Bounding an observable with 2-RDM conditions: 6 electrons in 6 orbitals of GeSe at 2.15 Å

GeSe, with its nuclei 2.15 Å apart along z. We keep 6 electrons in 6 localized RHF/def2-SVP orbitals, and freeze the other 60. Filled in the mean field: 1 = s(Ge), 2 = πy(Ge–Se), 3 = σ(Ge–Se). Empty: 4 = σ*(Ge–Se), 5 = πx*(Ge–Se), 6 = πy*(Ge–Se).

H = Σ h_pq E_pq + ½ Σ (pq|rs)(E_pq E_rs − δ_qr E_ps), where E_pq = a_p†a_q + b_p†b_q, and a and b annihilate up and down electrons. Our bounds are for this finite model, defined by these rounded integrals, with h_pq = h_qp, (pq|rs) = (qp|rs) = (rs|pq) and all others zero. All energies are in millihartree.
h11 = −1915, h22 = −1841, h33 = −2438, h44 = −1597, h55 = −1669, h66 = −1653, h13 = −164, h14 = −151, h26 = −18, h34 = 12
(11|11) = 433, (11|22) = 220, (11|33) = 276, (11|44) = 299, (11|55) = 329, (11|66) = 329, (22|22) = 362, (22|33) = 369, (22|44) = 306, (22|55) = 256, (22|66) = 274, (33|33) = 526, (33|44) = 390, (33|55) = 307, (33|66) = 307, (44|44) = 341, (44|55) = 294, (44|66) = 294, (55|55) = 321, (55|66) = 289, (66|66) = 321
(12|12) = 10, (13|13) = 10, (14|14) = 40, (15|15) = 62, (16|16) = 62, (23|23) = 43, (24|24) = 15, (25|25) = 7, (26|26) = 60, (34|34) = 72, (35|35) = 9, (36|36) = 9, (45|45) = 19, (46|46) = 19, (56|56) = 16
(11|13) = 1, (11|14) = −28, (11|26) = 64, (11|34) = 60, (22|13) = 9, (22|14) = 39, (22|26) = −51, (22|34) = −45, (33|13) = 23, (33|14) = 59, (33|26) = −17, (33|34) = −33, (44|13) = 12, (44|14) = 28, (44|26) = −2, (44|34) = −7, (55|13) = 12, (55|14) = 15, (55|26) = 22, (55|34) = 23, (66|13) = 12, (66|14) = 15, (66|26) = 30, (66|34) = 23
(12|16) = 24, (12|23) = 6, (12|24) = 6, (12|36) = 6, (12|46) = 6, (13|14) = 17, (13|26) = 8, (13|34) = 12, (14|26) = −7, (14|34) = −6, (15|35) = 9, (15|45) = 14, (16|23) = 18, (16|24) = 7, (16|36) = 9, (16|46) = 14, (23|24) = −8, (23|36) = 1, (23|46) = 21, (24|36) = 11, (24|46) = 1, (25|56) = 4, (26|34) = 49, (35|45) = 7, (36|46) = 7

We want two-sided bounds on A = E43, the one-electron density matrix element between σ(Ge–Se) and σ*(Ge–Se), in the lowest singlet. Which conditions matter for it? The variational 2-RDM (two-electron reduced density matrix) lower bound, or bootstrap, is a semidefinite program. Its unknowns are the one- and two-body moments (expectation values), and it minimizes ⟨H⟩ under conditions that the true state meets. The moments that it finds, the minimizer, need not be those of any state. They can be taken real, and averaged over spin rotations and the changes of orbitals' signs that leave H unchanged. We start with the sum rules ⟨N⟩ = 6, ⟨E_pq N⟩ = 6⟨E_pq⟩ and ⟨S²⟩ = 0, and with ⟨O†O⟩ ≥ 0 for every O that removes two electrons (the P condition), adds two (Q) or moves one (G). To bound A, we minimize ⟨A⟩ or ⟨−A⟩ instead, with the ceiling ⟨H⟩ ≤ −7766.01, which is just above the energy of multireference CISD (up to two electrons moved from 222000 or 202002). We build several such CI states with the help of the exact eigenvector, and pick one with a small error. At each step we try further conditions, going on to larger ones, up to a limit, if none gains much. We shortlist them by their results, and from that list keep the cheapest that narrows the range at least two thirds as much as the best. Tables also give the gain in the energy bound.

For orbital 1, say, α1 = a1†a1, β1 = b1†b1, α1′ = 1 − α1, n1 = E11, m1 = 2 − n1, S1 is its spin, and z1, s1 and d1 project on zero, single and double occupation. A configuration lists the number of electrons in each orbital. We compare with a trial state, here the lowest singlet eigenvector, at −7766.724. Its main configurations, with their weights rounded down, are 222000 94.5%, 202002 1.6%, 022020 0.84%, 211101 0.82%, 022002 0.66%, 212001 0.65%. Numbers are computed in floating point unless they are called proved. Proved bounds are rounded outwards. Unproved energies and gains can be off by 1 in their last digit, as we round them so that they add up. Working uses the printed numbers, an expectation value given without working uses the unrounded moments, and a 0 may be a small number rounded.

The trial state has ⟨A⟩ = −0.0232. Adding λA to H, made Hermitian, would change its energy by λ⟨A⟩ − ½χλ² to second order, with χ = 1.49 per hartree. So actual states with a small extra energy g can shift ⟨A⟩ by about √(2χg). P, Q and G bound the energy by −7771.389, which is g = 5.379 below the ceiling, and that suggests a range of ±0.1266. Diagonalizing H + λA for all λ shows that actual singlet states within that g shift it by −0.1266 and +0.1262 at most.

Step 1. The range is −0.1523 to 0.0987, a width of 0.2510. We always look at the end that is further from the trial state's value. Here that is the lower end, the minimizer of ⟨A⟩. We show a few of the moments, rounded, in units of 10⁻⁴. We mostly pick ones that differ a lot from the trial state's, or that A or a test below depends on.
moment | meaning | trial state | minimizer
d5 | πx*(Ge–Se) doubly occupied | 93 | 165
m1 | holes in s(Ge) | 372 | 489
m2 | holes in πy(Ge–Se) | 525 | 896
m1m2 | holes in s(Ge) times holes in πy(Ge–Se) | 45 | 574
S4·S5 | spin correlation of σ*(Ge–Se) and πx*(Ge–Se) | 0 | 25
E43 | an electron from σ(Ge–Se) to σ*(Ge–Se) | −232 | −1523
E62E43 | electrons from πy(Ge–Se) to πy*(Ge–Se) and from σ(Ge–Se) to σ*(Ge–Se) | −1691 | −1955
Against the trial state, the minimizer changes the terms of H that move no electrons by +18.90. Among the others, it saves most on moving two electrons from πy(Ge–Se) and σ(Ge–Se) to σ*(Ge–Se) and πy*(Ge–Se) (−3.15), then a pair from πy(Ge–Se) to πy*(Ge–Se) (−2.79), then an electron from πy(Ge–Se) to πy*(Ge–Se) (−2.59).
With K = n4 + n5 + n6 electrons excited, ⟨K(K − 1)⟩/⟨K⟩ would be 1 for double excitations alone. It is 1.00 in the trial state and 1.69 in the minimizer, whose excitations come in larger bunches.

In the first two steps we search separately for broken equations ⟨[H, E_pq]⟩ = 0, and may reserve a numbered test for one of them, even if other kinds of test promise more. To find the other numbered tests, we scan thousands of simple inequalities at the minimizer, and pick a few that it breaks, favouring short ones with a large estimated gain.

(1) An eigenstate's energy doesn't change to first order when σ(Ge–Se) is rotated into σ*(Ge–Se), so ⟨[H, E43]⟩ = 0. We write out the commutator's largest terms, with the moments as plain numbers, and add the others last.
⟨[H, E43]⟩ = ⟨767 E43 + 164 E62 + 82 m2 + 98 E41 − 103 m1 + 39 n6 + 15 E62E43 + …⟩ = 767(−0.1523) + 164(0.1662) + 82(0.0896) + 98(0.0581) − 103(0.0489) + 39(0.095) + 15(−0.1955) + (−2.33) ≈ −83.11, which is impossible.

(2) The spin of σ*(Ge–Se) can couple to πx*(Ge–Se) only while that holds one electron, and S4·S5 is −¾ in a singlet and ¼ in a triplet. So S4·S5 ≤ ¼ s5.
⟨¼ s5 − S4·S5⟩ = ¼(37) − 25 = −15.75, which is impossible. The trial state gives 0.

(3) An orbital that is empty or doubly occupied acts as a spin ½ (Anderson's pseudospin), which adding a pair flips. W = ¼[(n1 − 1)(n2 − 1) + (E12² + E21²)] is a product of the pseudospins of s(Ge) and πy(Ge–Se). It is ¼ or −¾ if neither is singly occupied, and otherwise 0. So W ≤ ¼(1 − s2).
⟨¼(1 − s2) − W⟩ = ⟨¼ m1 + ½ z2 − ¼ m1m2 − ½ E21²⟩ = ¼(489) + ½(254) − ¼(574) − ½(247) = −17.75, which is impossible. The trial state gives 53.

Erdahl's T1 condition is ⟨O†O + OO†⟩ ≥ 0 for any sum O of products of three annihilators. The three-body terms cancel. T2 is like T1, but for products of a creator followed by two annihilators. Braces limit O to some orbitals. Three sets in braces give the orbitals for each of O's three factors. Doublet or quartet limits O to that spin. We can ask that a few orbitals have a positive reduced density matrix, with only the electron numbers and spins that the other orbitals can complete. Its higher moments are new unknowns, shared with any other condition on those orbitals. The Brillouin conditions are ⟨[H, E_pq]⟩ = 0, which holds in any eigenstate.
A condition's cost is its number of Lagrange multipliers: one for an equation or inequality, and r(r + 1)/2 for each spin block with r rows, which makes 2034 for P, Q and G.
To search for good orbitals for a type of condition, we estimate the gains of many choices for the end that we look at, solve with up to three of the most promising, and list the best for that end. Other candidates may just take the orbitals of a numbered test. In all we solve with 17 conditions, and list 9.
condition | cost | energy gain | least ⟨A⟩ | greatest ⟨A⟩ | width
(2) alone | 1 | 0.052 | −0.1517 | 0.0982 | 0.2499
(3) alone | 1 | 0.102 | −0.1517 | 0.0974 | 0.2491
(1) alone | 1 | 0.000 | −0.0780 | 0.0241 | 0.1021
Brillouin conditions | 15 | 0.000 | −0.0577 | 0.0021 | 0.0598
density matrix of {1,2} | 15 | 0.103 | −0.1516 | 0.0974 | 0.2490
(2) for every choice of orbitals | 30 | 0.092 | −0.1517 | 0.0982 | 0.2499
quartet T2 on {1,2,5}†{1,5,6}{2,5,6} | 171 | 0.748 | −0.1447 | 0.0895 | 0.2342
T1 on {1,4}{2,5,6}{2,5,6} | 192 | 1.187 | −0.1373 | 0.0845 | 0.2218
T1 on {1,2,5,6} | 220 | 0.804 | −0.1432 | 0.0890 | 0.2322
The Brillouin conditions close 0% of the energy gap, but 76% of the range. We keep (1) alone.

Step 2. We look at the lower end, the minimizer of ⟨A⟩.
moment | meaning | trial state | minimizer
d5 | πx*(Ge–Se) doubly occupied | 93 | 161
m2 | holes in πy(Ge–Se) | 525 | 1322
S2·S6 | spin correlation of πy(Ge–Se) and πy*(Ge–Se) | −121 | −464
E43 | an electron from σ(Ge–Se) to σ*(Ge–Se) | −232 | −780
E62 | an electron from πy(Ge–Se) to πy*(Ge–Se) | 979 | 2545
⟨K(K − 1)⟩/⟨K⟩ is 1.40, against 1.00 in the trial state.

(4) An eigenstate's energy doesn't change to first order when πy*(Ge–Se) is rotated into πy(Ge–Se), so ⟨[H, E26]⟩ = 0.
⟨[H, E26]⟩ = ⟨−296 E62 − 81 E62² − 164 E43 − 68 E62E43 + 40.5 m2n6 + 162 S2·S6 − 51 m2 + …⟩ = −296(0.2545) − 81(−0.3202) − 164(−0.078) − 68(−0.1852) + 40.5(0.1939) + 162(−0.0464) − 51(0.1322) + (−13.2) ≈ −43.62, which is impossible.

(5) W = S2·S5 − 3 S4·S5 vanishes unless πx*(Ge–Se) has an unpaired electron. If only orbital 2 has one too, W ≥ −¾, and if only 4 has, W ≥ −¾. If both have, W is −½ in the quartet and ½ ± ½√13 in the doublets. So, rounding down, W ≥ −(11/8) s5.
⟨(11/8) s5 + S2·S5 − 3 S4·S5⟩ = (11/8)(36) + (−31) − 3(28) = −65.5, which is impossible. The trial state gives 0.

T2′ extends T2 by letting each of its two squares add its own single annihilators, on any of the same orbitals, to O. The stability condition is ⟨[O†, [H, O]]⟩ ≥ 0 for every combination O of the E_pq, which keeps N and S and so can't lower the energy.
We solve with 16 conditions, and list 9.
condition | cost | energy gain | least ⟨A⟩ | greatest ⟨A⟩ | width
(4) alone | 1 | 0.000 | −0.0635 | 0.0087 | 0.0722
Brillouin conditions | 15 | 0.000 | −0.0577 | 0.0021 | 0.0598
quartet T2 on {1,4}†{1,3,4}{2,3,4} | 78 | 0.234 | −0.0761 | 0.0236 | 0.0997
density matrix of {2,4,5} | 105 | 0.096 | −0.0776 | 0.0237 | 0.1013
density matrix of {1,3,4} | 105 | 0.706 | −0.0724 | 0.0225 | 0.0949
(5) for every choice of orbitals | 120 | 0.055 | −0.0777 | 0.0239 | 0.1016
T1 on {1,2,5,6} | 220 | 0.804 | −0.0751 | 0.0204 | 0.0955
T2′ on {1,6}†{2,6}{1,2,6} | 274 | 0.614 | −0.0751 | 0.0224 | 0.0975
stability condition | 666 | 0.000 | −0.0780 | 0.0241 | 0.1021
We keep (4) alone.

Step 3. We look at the lower end, the minimizer of ⟨A⟩.
moment | meaning | trial state | minimizer
d6 | πy*(Ge–Se) doubly occupied | 241 | 517
m2 | holes in πy(Ge–Se) | 525 | 1336
m1n5 | holes in s(Ge) times electrons in πx*(Ge–Se) | 368 | 704
E43 | an electron from σ(Ge–Se) to σ*(Ge–Se) | −232 | −635
E62² | a pair from πy(Ge–Se) to πy*(Ge–Se) | −2530 | −4026
⟨K(K − 1)⟩/⟨K⟩ is 1.52, against 1.00 in the trial state.

(6) This tests the amplitude for moving a pair from s(Ge) to πy(Ge–Se) with the T1 operators u = a1b1a5, v = a2b2a5 and w = a4b4a5, writing (u,v) for ⟨u†v + vu†⟩.
(u,u) = ⟨α1β1α5 + α1′β1′α5′⟩ = ⟨α5 + α1′β1′ − α1′α5 − β1′α5⟩ = 178 + 218 − 177 − 175 = 44
(v,v) = ⟨α2β2α5 + α2′β2′α5′⟩ = ⟨α5 + α2′β2′ − α2′α5 − β2′α5⟩ = 178 + 457 − 115 − 99 = 421
(w,w) = ⟨α4β4α5 + α4′β4′α5′⟩ = ⟨1 − α4 − β4 − α5 + α4β4 + α4α5 + β4α5⟩ = 10000 − 155 − 155 − 178 + 61 + 47 + 29 = 9649
(u,v) = ⟨a2†b2†b1a1⟩ = 160
(u,w) = ⟨a4†b4†b1a1⟩ = −503
(v,w) = ⟨a4†b4†b2a2⟩ = −78
For O = 20u − 7v + w, (O,O) = 400(44) + 49(421) + 9649 − 280(160) + 40(−503) − 14(−78) = −15950, which is impossible. The trial state gives 11113.

(7) X = α2′ + β5 + β6 − α5 − α6 takes integer values, so X(X − 1) ≥ 0.
⟨½X(X − 1)⟩ = ⟨α5 + α6 − α2′α5 + α2′β5 − α2′α6 + α2′β6 − α5β5 + α5α6 − β5α6 − α5β6 + β5β6 − α6β6⟩ = 178 + 689 − 115 + 99 − 647 + 490 − 164 + 96 − 109 − 109 + 96 − 517 = −13, which is impossible. The trial state gives 6.1.

A triangle inequality says that the probabilities of an occupation pattern on three spin orbitals and of its opposite have a nonnegative sum.
We solve with 23 conditions, and list 10. From a long list like this one we also drop some at random, but never the best of all for that end.
condition | cost | energy gain | least ⟨A⟩ | greatest ⟨A⟩ | width
(7) alone | 1 | 0.037 | −0.0633 | 0.0087 | 0.0720
Brillouin conditions | 15 | 0.000 | −0.0577 | 0.0021 | 0.0598
T1 on {1,2,6} | 37 | 0.197 | −0.0627 | 0.0086 | 0.0713
density matrix of {2,5,6} | 105 | 0.416 | −0.0624 | 0.0073 | 0.0697
T1 on {1,4}{2,6}{2,5,6} | 157 | 0.888 | −0.0599 | 0.0062 | 0.0661
T1 on {1,2,4,5} | 220 | 0.154 | −0.0625 | 0.0087 | 0.0712
all triangle inequalities | 440 | 0.042 | −0.0635 | 0.0085 | 0.0720
density matrix of {1,2,4,6} | 860 | 1.936 | −0.0553 | 0.0032 | 0.0585
T1 on {1,2,3,4,6} | 875 | 2.023 | −0.0543 | 0.0024 | 0.0567
T2 on {1,2,4}†{1,2,4,6}{1,2,4,6} | 1347 | 1.239 | −0.0573 | 0.0064 | 0.0637
We keep the Brillouin conditions.

Step 4. We look at the lower end, the minimizer of ⟨A⟩.
moment | meaning | trial state | minimizer
d5 | πx*(Ge–Se) doubly occupied | 93 | 162
m2 | holes in πy(Ge–Se) | 525 | 1483
z1 | s(Ge) empty | 171 | 224
E43 | an electron from σ(Ge–Se) to σ*(Ge–Se) | −232 | −577
E62² | a pair from πy(Ge–Se) to πy*(Ge–Se) | −2530 | −4345
⟨K(K − 1)⟩/⟨K⟩ is 1.51, against 1.00 in the trial state.

(8) The spin of πx*(Ge–Se) can't pair fully with πy(Ge–Se) and πy*(Ge–Se) at once. They have spin j ≤ 1, and its product with a spin ½ is at least −(j + 1)/2. So S5·(S2 + S6) ≥ −s5.
⟨s5 + S2·S5 + S5·S6⟩ = 23 + (−19) + (−17) = −13, which is impossible. The trial state gives 0.

(9) This tests the amplitude for moving an electron from s(Ge) to σ*(Ge–Se) with the T2 operators u = b1†a1b6, v = b1†b2a4 and w = b4†a1b6.
(u,u) = ⟨α1β1′β6 + α1′β1β6′⟩ = ⟨α1′ − α1′β1′ − α1′β6 + β1′β6⟩ = 240 − 224 − 156 + 155 = 15
(v,v) = ⟨β1′β2α4 + β1β2′α4′⟩ = ⟨β2′ − β1′β2′ + β1′α4 − β2′α4⟩ = 742 − 135 + 74 − 49 = 632
(w,w) = ⟨α1β4′β6 + α1′β4β6′⟩ = ⟨β6 + α1′β4 − α1′β6 − β4β6⟩ = 764 + 74 − 156 − 50 = 632
(u,v) = ⟨−a1†b6†b2a4⟩ = 105
(u,w) = ⟨b4†b1α1′ − b4†b1β6⟩ = −24 − 94 = −118
(v,w) = 0
For O = 7u − v + w, (O,O) = 49(15) + 632 + 632 − 14(105) + 14(−118) − 2(0) = −1123, which is impossible. The trial state gives 423.

We solve with 20 conditions, and list 10.
condition | cost | energy gain | least ⟨A⟩ | greatest ⟨A⟩ | width
(8) alone | 1 | 0.025 | −0.0576 | 0.0021 | 0.0597
(9) alone | 1 | 0.111 | −0.0569 | 0.0021 | 0.0590
(8) for every choice of orbitals | 60 | 0.025 | −0.0576 | 0.0018 | 0.0594
quartet T2 on {1,3,4}†{1,3,4}{2,3,4} | 171 | 0.474 | −0.0554 | 0.0010 | 0.0564
T2 on {1,4}†{1,2}{4,6} | 172 | 0.291 | −0.0564 | 0.0013 | 0.0577
stability condition | 666 | 0.000 | −0.0577 | 0.0021 | 0.0598
density matrix of {1,2,4,6} | 860 | 1.939 | −0.0501 | −0.0023 | 0.0478
T1 on {1,2,3,4,6} | 875 | 2.023 | −0.0496 | −0.0034 | 0.0462
quartet T2 on {1,2,3,4}†{1,3,4,5,6}{2,3,4,5,6} | 1830 | 2.226 | −0.0470 | −0.0029 | 0.0441
all of T1 | 2695 | 3.338 | −0.0431 | −0.0075 | 0.0356
We keep all of T1.

Step 5. We look at the lower end, the minimizer of ⟨A⟩.
moment | meaning | trial state | minimizer
d5 | πx*(Ge–Se) doubly occupied | 93 | 115
m2 | holes in πy(Ge–Se) | 525 | 1028
n6 | electrons in πy*(Ge–Se) | 654 | 1113
E43 | an electron from σ(Ge–Se) to σ*(Ge–Se) | −232 | −431
E62² | a pair from πy(Ge–Se) to πy*(Ge–Se) | −2530 | −3667

(10) X = α2′ + β5 − α5 takes integer values, so X(X − 1) ≥ 0.
⟨½X(X − 1)⟩ = ⟨α5 − α2′α5 + α2′β5 − α5β5⟩ = 117 − 33 + 28 − 115 = −3, which is impossible. The trial state gives 0.

We solve with 13 conditions, and list 9.
condition | cost | energy gain | least ⟨A⟩ | greatest ⟨A⟩ | width
density matrix of {2,5} | 15 | 0.027 | −0.0430 | −0.0076 | 0.0354
all triangle inequalities | 440 | 0.027 | −0.0430 | −0.0076 | 0.0354
T2 on {1,3,4}†{2,6}{1,3,4} | 837 | 0.205 | −0.0414 | −0.0080 | 0.0334
density matrix of {1,2,3,4} | 860 | 0.387 | −0.0405 | −0.0088 | 0.0317
T1 on {1,2,3,4,5} | 875 | 0.000 | −0.0431 | −0.0075 | 0.0356
quartet T2 on {1,2,3,4,6} | 1275 | 0.499 | −0.0396 | −0.0092 | 0.0304
density matrices of {1,2,3,4} and {1,3,4,6} | 1720 | 0.407 | −0.0404 | −0.0090 | 0.0314
quartet T2 | 4095 | 0.512 | −0.0395 | −0.0092 | 0.0303
T2 on {1,2,3,4,6}†{1,2,4,6}{1,2,3,4,6} | 8535 | 0.608 | −0.0387 | −0.0095 | 0.0292
We keep quartet T2 on {1,2,3,4,6}.

Step 6. We look at the lower end, the minimizer of ⟨A⟩.
moment | meaning | trial state | minimizer
m2 | holes in πy(Ge–Se) | 525 | 940
n6 | electrons in πy*(Ge–Se) | 654 | 1032
E43 | an electron from σ(Ge–Se) to σ*(Ge–Se) | −232 | −396
E62 | an electron from πy(Ge–Se) to πy*(Ge–Se) | 979 | 1309
E62² | a pair from πy(Ge–Se) to πy*(Ge–Se) | −2530 | −3503

We solve with 16 conditions, and list 9.
condition | cost | energy gain | least ⟨A⟩ | greatest ⟨A⟩ | width
density matrix of {2,5,6} | 105 | 0.006 | −0.0396 | −0.0092 | 0.0304
quartet T2 on {2,3,5,6} | 300 | 0.000 | −0.0396 | −0.0092 | 0.0304
all triangle inequalities | 440 | 0.000 | −0.0396 | −0.0092 | 0.0304
stability condition | 666 | 0.000 | −0.0396 | −0.0092 | 0.0304
density matrix of {1,2,5,6} | 860 | 0.143 | −0.0391 | −0.0100 | 0.0291
T1 on {1,2,3,4,5} | 875 | 0.000 | −0.0396 | −0.0092 | 0.0304
T2 on {1,2,3,5,6}†{5,6}{1,2,3,5,6} | 3870 | 0.000 | −0.0396 | −0.0092 | 0.0304
quartet T2 | 4095 | 0.013 | −0.0395 | −0.0092 | 0.0303
T2′ on {1,2,3,4,6} | 10455 | 0.470 | −0.0362 | −0.0112 | 0.0250
We keep T2′ on {1,2,3,4,6}.

For comparison, we add whole conditions to P, Q and G in place of ours.
condition | cost | energy gap | width | width with the Brillouin conditions too
all of T1 | 2695 | 1.327 | 0.1558 | 0.0356
all of T2′ | 30201 | 0.090 | 0.0979 | 0.0218

For the conditions that we kept, the Lagrange multipliers write A and −A as constants plus terms with nonnegative expectation values (sum-of-squares certificates, too long to print). Rounding them and the trial state, checking in exact arithmetic and rounding the result outwards proves −0.0363 ≤ ⟨A⟩ ≤ −0.0112.